Ground-state bootstrap of an anharmonic well in a magnetic field

A spinless particle of unit mass and charge moves in ℝ², with ħ = 1, in a uniform field B = 0.5 across the plane. H = ½(p − A)² + V, with A = ½B(−y, x) and
  V = 0.5x² + 0.25x⁴ − 0.5y² + 0.5y⁴ + 2x.
Bound the ground energy E₀ on both sides.

Bounds, including those on V and trial energies, are rounded outwards (lower ones down, upper ones up). Widths, growth factors and percentages come from the printed numbers, and keep two significant digits.

Expanded,
  H = 0.5p_x² + 0.5p_y² − 0.25xp_y + 0.25yp_x + 0.25x⁴ + 0.5y⁴ + 0.53125x² − 0.46875y² + 2x.
Means are averaged over the symmetry y → −y with complex conjugation. The equations of motion are
  i[H, x] = p_x + 0.25y
  i[H, y] = p_y − 0.25x
  i[H, p_x] = 0.25p_y − x³ − 1.0625x − 2
  i[H, p_y] = −0.25p_x − 2y³ + 0.9375y
and stationarity gives
  O = y: ⟨p_y⟩ − 0.25⟨x⟩ = 0
  O = p_x: (4⟨p_y⟩ − 16⟨x³⟩ − 17⟨x⟩ − 32)/16 = 0
  O = xy: ⟨xp_y⟩ + ⟨yp_x⟩ − 0.25⟨x²⟩ + 0.25⟨y²⟩ = 0
  O = xp_x: (16⟨p_x²⟩ + 4⟨xp_y⟩ + 4⟨yp_x⟩ − 16⟨x⁴⟩ − 17⟨x²⟩ − 32⟨x⟩)/16 = 0
  O = yp_y: (16⟨p_y²⟩ − 4⟨xp_y⟩ − 4⟨yp_x⟩ − 32⟨y⁴⟩ + 15⟨y²⟩)/16 = 0
No operator lowers the ground energy, so ⟨O†[H, O]⟩ ≥ 0:
  O = x − iy: −⟨xp_y⟩ + ⟨yp_x⟩ + 0.25⟨x²⟩ + 0.25⟨y²⟩ + 1 ≥ 0
  O = p_x + ip_y: (−4⟨p_x²⟩ − 4⟨p_y²⟩ + 16⟨x³p_y⟩ − 32⟨y³p_x⟩ + 17⟨xp_y⟩ + 15⟨yp_x⟩ + 32⟨p_y⟩ + 24⟨x²⟩ + 48⟨y²⟩ + 1)/16 ≥ 0
  O = p_x − ip_y: (4⟨p_x²⟩ + 4⟨p_y²⟩ − 16⟨x³p_y⟩ + 32⟨y³p_x⟩ − 17⟨xp_y⟩ − 15⟨yp_x⟩ − 32⟨p_y⟩ + 24⟨x²⟩ + 48⟨y²⟩ + 1)/16 ≥ 0
  O = p_x − ix: (−32⟨p_x²⟩ + 8⟨xp_y⟩ − 8⟨yp_x⟩ − 32⟨x⁴⟩ + 14⟨x²⟩ − 64⟨x⟩ + 33)/32 ≥ 0
  O = p_y − iy: (−32⟨p_y²⟩ + 8⟨xp_y⟩ − 8⟨yp_x⟩ − 64⟨y⁴⟩ + 126⟨y²⟩ + 1)/32 ≥ 0

The lowest Landau level and V ≥ −1.376, which a sum of squares proves, give E₀ ≥ −1.126. With mixed moments, H equals −0.23 + v†Gv, where the positive pivots of G's Gaussian elimination show that it is a sum of squares:
  v = (p_y, ip_x, y², x², iy, x, 1), G = [0.5, −0.099, 0, 0, −0.354, −0.125, 0; −0.099, 0.5, 0, −0.22, 0.125, 0.549, 0.628; 0, 0, 0.5, 0, 0, 0, −0.364; 0, −0.22, 0, 0.25, −0.0251, 0, −0.232; −0.354, 0.125, 0, −0.0251, 0.25925, 0.148, 0.072; −0.125, 0.549, 0, 0, 0.148, 0.99525, 0.78; 0, 0.628, −0.364, −0.232, 0.072, 0.78, 1.133], pivots ≈ 0.50, 0.48, 0.50, 0.15, 0.0023, 0.0056, 0.021
So E₀ ≥ −0.23.

By themselves, squares O†O with O above weight 2 add nothing, since their leading terms can't cancel. They count in the rows that impose both ⟨O†O⟩ ≥ 0 and ⟨O†[H, O]⟩ ≥ 0. The weights are 1 for x and y and 2 for each momentum. The table has the least and greatest ⟨H⟩ that the constraints allow, for all O up to a weight, from exactly checked semidefinite duals. The width between them is relative to E₀ − min V ≈ 1.45.

constraints | free moments | lower | upper | width | seconds
squares only | 16 | −0.21 | none | — | 0.02
both, weight 2 | 13 | −0.21 | 0.42 | 0.43 | 0.04
both, weight 3 | 27 | 0.0657 | 0.120 | 0.037 | 0.1
both, weight 4 | 43 | 0.070988 | 0.0725 | 0.0010 | 0.4
both, weight 5 | 70 | 0.07101781 | 0.0710196 | 1.2×10⁻⁶ | 2

A trial state with 46 oscillator states a mode gives E₀ ≤ 0.07101793. With constraints left out at weight 4, each bound's distance from the opposite end of the best interval, [0.07101781, 0.07101793], grows by the factor in brackets:

restriction | lower | upper
momenta appear in no product | 0.060 (×370) | 0.42 (×240)
no product of two momenta | 0.07075 (×9.0) | 0.0726 (×1.1)
no O above weight 2 mixes variables | 0.07078 (×7.9) | 0.0734 (×1.6)
⟨O†[H, O]⟩ ≥ 0 only to weight 3, stationarity kept | 0.0660 (×170) | 0.120 (×33)
⟨O†O⟩ only to weight 3 | 0.0665 (×150) | 0.095 (×16)

With ⟨H⟩ at most the trial state's energy, the constraints bound other means, beside uncertified values.

mean of | certified at weight 4 | an optimum with squares only
L = xp_y − yp_x | [0.18220, 0.18234] | 0.22
x² + y² | [1.38626, 1.38677] | 1.65
x | [−0.82189, −0.82181] | −0.81
x² − y² | [0.49167, 0.49215] | 0.20
(x² + y²)² | [2.9993, 3.0008] | 3.45

The trial states (x + iy)ᵐ exp(−(x² + y²)/4v) have energies
  m = 0: 0.25/v + 0.0625v + 2.25v² ≤ 1.007 at v = 0.38
  m = 1: 0.5/v − 0.25 + 0.125v + 6.75v² ≤ 2.042 at v = 0.33
At B = 0, weight 4 and a trial state put the ground energy in [0.050318, 0.050349], so the diamagnetic shift is in [0.0206688, 0.0207000]. Keeping the zero-field state adds B²⟨x² + y²⟩/8 ≈ 0.0434, which is 110% above the shift's upper bound. In other fields, at weight 4:

B | E₀ | ⟨xp_y − yp_x⟩
0.25 | [0.0555, 0.0571] | [0.0903, 0.0909]
0.75 | [0.0964, 0.0978] | [0.2744, 0.2756]
1 | [0.1315, 0.1327] | [0.3694, 0.3708]